Effective mass along ∇y from the ground state's density, in an orthorhombic lattice with space group Pma2

In the infinite continuum, H = −∇² + (∇²√ρ)/√ρ has ground state √ρ, where

ρ = 1 + 0.2 C₁ − 0.25 C₂ − 0.6 C₃ + 0.2 C₄
C₁ = cos z
C₂ = sin z
C₃ = cos y cos z
C₄ = sin x sin y

The coordinates are the phases of the reciprocal basis vectors, in which ∇² = ∂x² + 1.5∂y² + 0.5∂z². For small k along ∇y the lowest band is φ|k|². Bound φ = m/m*, which is also a mean-field condensate's superfluid fraction at this density.

Bounds are rounded outwards (lower ones down, upper ones up). Percentages come from the printed numbers.

For periodic u, the state √ρ exp(iκ(y + u)) has energy κ²J, where J = ⟨ρ|∇(y + u)|²⟩ is a mean over the cell. The best u is exact to order κ², so φ = min J/1.5. Subdividing the cell proves 0.12 ≤ ρ ≤ 1.88, so φ ≥ 0.12. By Cauchy–Schwarz, any conserved current also gives a lower bound. A uniform one gives φ ≥ 1/⟨1/ρ⟩ ≥ 0.78, and straight streamlines (Leggett) the mean of each line's harmonic mean, φ ≥ 0.88. At fixed y, ρ averages to 1, so no u(y) improves on φ ≤ 1.

Any u has a residual r = ∇·ρ∇(y + u), and correcting it would lower J by exactly ⟨r (−∇·ρ∇)⁻¹ r⟩. Replacing ρ there by its extremes puts the minimum between J − R/0.12 and J − R/1.88, where R = ⟨r (−∇²)⁻¹ r⟩. These twelve waves are needed, with −∇²f = tf:

wave | t | mean square
f₁ = sin y cos z | 2 | 1/4
f₂ = sin x cos y | 2.5 | 1/4
f₃ = sin x cos z | 1.5 | 1/4
f₄ = sin y | 1.5 | 1/2
f₅ = sin x cos y sin z | 3 | 1/8
f₆ = sin x cos y cos z | 3 | 1/8
f₇ = sin y sin 2z | 3.5 | 1/4
f₈ = sin y cos 2z | 3.5 | 1/4
f₉ = sin 2y | 6 | 1/2
f₁₀ = sin x cos 2y cos z | 7.5 | 1/8
f₁₁ = sin 2y cos 2z | 8 | 1/4
f₁₂ = cos 2x sin 2y | 10 | 1/4

∇y·∇C₁ = 0, ∇y·∇C₂ = 0, ∇y·∇C₃ = −1.5 f₁ and ∇y·∇C₄ = 1.5 f₂. So u = 0 has r = 0.9 f₁ + 0.3 f₂ and R = 0.9²×(1/4)/2 + 0.3²×(1/4)/2.5 ≈ 0.1103, giving 0.387 ≤ φ ≤ 0.961, which gains nothing from below. Next vary u in f₁ and f₂.

−∇·(C₁∇f₁) = (3/4) f₄ + (5/4) f₈
−∇·(C₂∇f₁) = (5/4) f₇
−∇·(C₃∇f₁) = (3/4) f₉ + f₁₁
−∇·(C₄∇f₁) = (1/4) f₃ − (7/4) f₁₀
−∇·(C₁∇f₂) = (5/2) f₆
−∇·(C₂∇f₂) = (5/2) f₅
−∇·(C₃∇f₂) = (1/2) f₃ + 2 f₁₀
−∇·(C₄∇f₂) = (3/4) f₉ − (5/4) f₁₂

With coefficients c₁ and c₂, J = 1.5 − 0.45 c₁ − 0.15 c₂ + 0.5 c₁² + 0.625 c₂². Near its minimum, u = 0.45 f₁ + 0.12 f₂ has J ≈ 1.3898 and
r = 0.0135 f₃ − 0.0675 f₄ + 0.075 f₅ − 0.06 f₆ + 0.140625 f₇ − 0.1125 f₈ + 0.1845 f₉ + 0.3015 f₁₀ + 0.27 f₁₁ + 0.03 f₁₂.
Then R ≈ 0.0109 (its largest parts being 26% from f₉, 21% from f₁₁ and 14% from f₄), so 0.865 ≤ φ ≤ 0.923. The best u has the symmetry of ∇y·∇ρ, and all such waves up to a cutoff give:

symmetrized waves in u | J/1.5 ≤ | φ ≥ | φ ≤ | width/(1 − φ) | time
7 with t ≤ 2.5 | 0.926 | 0.871 | 0.922 | 61% | 1 ms
18 with t ≤ 5.5 | 0.924 | 0.881 | 0.921 | 48% | 1 ms
43 with t ≤ 9.5 | 0.9176 | 0.9109 | 0.9171 | 7.4% | 2 ms
98 with t ≤ 17 | 0.9166 | 0.9149 | 0.9165 | 1.9% | 2 ms
218 with t ≤ 29.5 | 0.91623 | 0.91597 | 0.91621 | 0.29% | 6 ms
494 with t ≤ 51 | 0.916176 | 0.916135 | 0.916174 | 0.047% | 19 ms

So 1.091495 ≤ m*/m ≤ 1.091543. Second order in ρ − 1 gives 1 − 0.1103/1.5, which is provably too high, by about 12% of 1 − φ. Along ∇x, φ lies in [0.9955, 0.9956], so that direction is lighter. Along ∇z, φ lies in [0.9184, 0.9185], so that direction is lighter.

Changing the modulation gives:

ρ | second order | certified φ
1 + 0.1 C₁ − 0.125 C₂ − 0.3 C₃ + 0.1 C₄ | 0.9816 | [0.9811, 0.9812]
1 − 0.25 C₂ − 0.6 C₃ + 0.2 C₄ | 0.9265 | [0.9197, 0.9198]
1 + 0.2 C₁ − 0.6 C₃ + 0.2 C₄ | 0.9265 | [0.9180, 0.9181]
1 + 0.2 C₁ − 0.25 C₂ + 0.2 C₄ | 0.9940 | [0.9936, 0.9937]
1 + 0.2 C₁ − 0.25 C₂ − 0.6 C₃ | 0.9325 | [0.9236, 0.9237]